Zero-point isotope shift between ⁹Be¹⁶O⁺ and ⁹Be¹⁸O⁺

The ²Π state of ⁹Be¹⁶O⁺, not rotating and with electron spin ignored, is modelled in cm⁻¹ on the whole line by

H = −10.5573 d²/dx² + V, V = 36900y² + 700y³ + 1500y⁴ − 400y⁵, y = 1 − e⁻ˣ < 1.

Here x = 1.9(r − 1.432) for a bond length r in Å, and the reduced mass 5.76433 u gives the kinetic coefficient K = 10.5573. V was fitted to CCSD(T)/def2-TZVPP energies from 1.20 to 1.84 Å (rms error 3 cm⁻¹ about its unrounded minimum) and made to keep a single well outside that range; the rounded numbers define H.

For ⁹Be¹⁸O⁺ (reduced mass 6.00532 u) V is the same and K = 10.1337. With E(K) the lowest eigenvalue, bound Δ = E(10.5573) − E(10.1337), and the rms spread of r in ⁹Be¹⁶O⁺. All claims are about this model, not about experiment.

Bounds, including derived ones and any figure marked "at least", are rounded outwards (lower ones down, upper ones up). Percentages of Δ come from the printed bounds, and ⟨V⟩ is the printed upper bound less the kinetic energy.

Sturm's theorem gives V ≥ 36857(y + 0.0001)² − 0.18, a Morse curve, so at each K used below

E(K) ≥ 1.0001√(36857K) − K/4 − 0.18.

This is 621.030 for ⁹Be¹⁶O⁺ and 608.492 for ⁹Be¹⁸O⁺. The state exp(−px − be⁻ˣ) has kinetic energy Kp/2. For ⁹Be¹⁶O⁺, p = 58.71 and b = 59.2 give 309.90954 and ⟨V⟩ ≈ 311.97127, so E ≤ 621.88081, with energy variance 1.787. For ⁹Be¹⁸O⁺, p = 59.91 and b = 60.4 give 303.55498 and ⟨V⟩ ≈ 305.76702, so E ≤ 609.32200, with energy variance 1.501. From V ≥ 36900y² − 6, the next levels are at least 1842 and 1805. Temple's inequality subtracts 1.787/1220.1 and 1.501/1195.7, leaving the lower bounds 621.87933 and 609.32074.

Subtracting gives 11.7 ≤ Δ ≤ 13.4 with the Morse bound. But H is linear in K, so E(K) is concave, and the slope Δ/0.4236 lies between those of chords reaching a distance h further out on either side, to fictitious masses. Errors in E are then multiplied by 0.4236/h, while curvature costs more as h grows. With h = 2, the Morse formula gives E(12.5573) ≥ 677.06 and E(8.1337) ≥ 545.366, so

(677.06 − 621.88081)/2 ≤ Δ/0.4236 ≤ (609.322 − 545.366)/2, or 11.6 ≤ Δ ≤ 13.6.

The table repeats this with three grades of bound on E, each also calculated at the fictitious masses. The last multiplies the trial state by a sextic in y (5 ms per mass), which gives [621.880257, 621.880258] and [609.321505, 609.321506] for the two real ones.

Δ from | Morse | Temple | Temple, 7 functions
subtraction | [11.7, 13.4] | [12.5573, 12.5601] | [12.558751, 12.558753]
h = 5 | [11.1, 14.9] | [11.2, 14.9] | [11.2, 14.9]
h = 2 | [11.6, 13.6] | [11.8, 13.4] | [11.8, 13.4]
h = 0.4 | [11.3, 13.7] | [12.31, 12.82] | [12.31, 12.82]
h = 0.1 | [8.7, 16.3] | [12.39, 12.73] | [12.40, 12.73]
h = 0.02 | [−6, 31] | [12.39, 12.73] | [12.42, 12.70]

With the Morse bound, subtraction (14% of Δ) beats the best chords (16%, at h = 2). With Temple's, subtraction (0.022% of Δ) beats the best chords (2.7%, at h = 0.1). With 7 functions, subtraction (1.6×10⁻⁵% of Δ) beats the best chords (2.2%, at h = 0.02). The table's best ends give 12.558751 ≤ Δ ≤ 12.558753 cm⁻¹. The harmonic rule √36900·(√10.5573 − √10.1337) = 12.6499 is too high by at least 0.091; less the Morse term 0.4236/4 it is 12.5440, too low by at least 0.014.

The slope dE/dK is ⟨−d²/dx²⟩. Chords to K = 10.5573 ± 0.01, with 11 functions, put it between 29.338 and 29.3521, so Heisenberg's inequality gives Var x ≥ 1/(4·29.3521). In the other direction, the sum rule Σₙ(Eₙ − E₀)|x₀ₙ|² = 10.5573 gives Var x ≤ 10.5573/(E₁ − E₀). From V ≥ 37000(y + 0.0005)² − 5, E₂ ≥ 3055, and Lehmann's method with 10 functions proves E₁ − E₀ ≥ 1229.02. Dividing by the scale 1.9 Å⁻¹, the rms spread of r in ⁹Be¹⁶O⁺ lies in [4.857, 4.879] pm. A grid solution has 4.868 pm, with 0.83% of the sum rule beyond n = 1 (both uncertified). The harmonic value 4.8402 pm is too low by at least 0.016 pm.

Gaps and ratios use the printed bounds unless stated. Intermediate decimals and uncertified values are each rounded from full precision.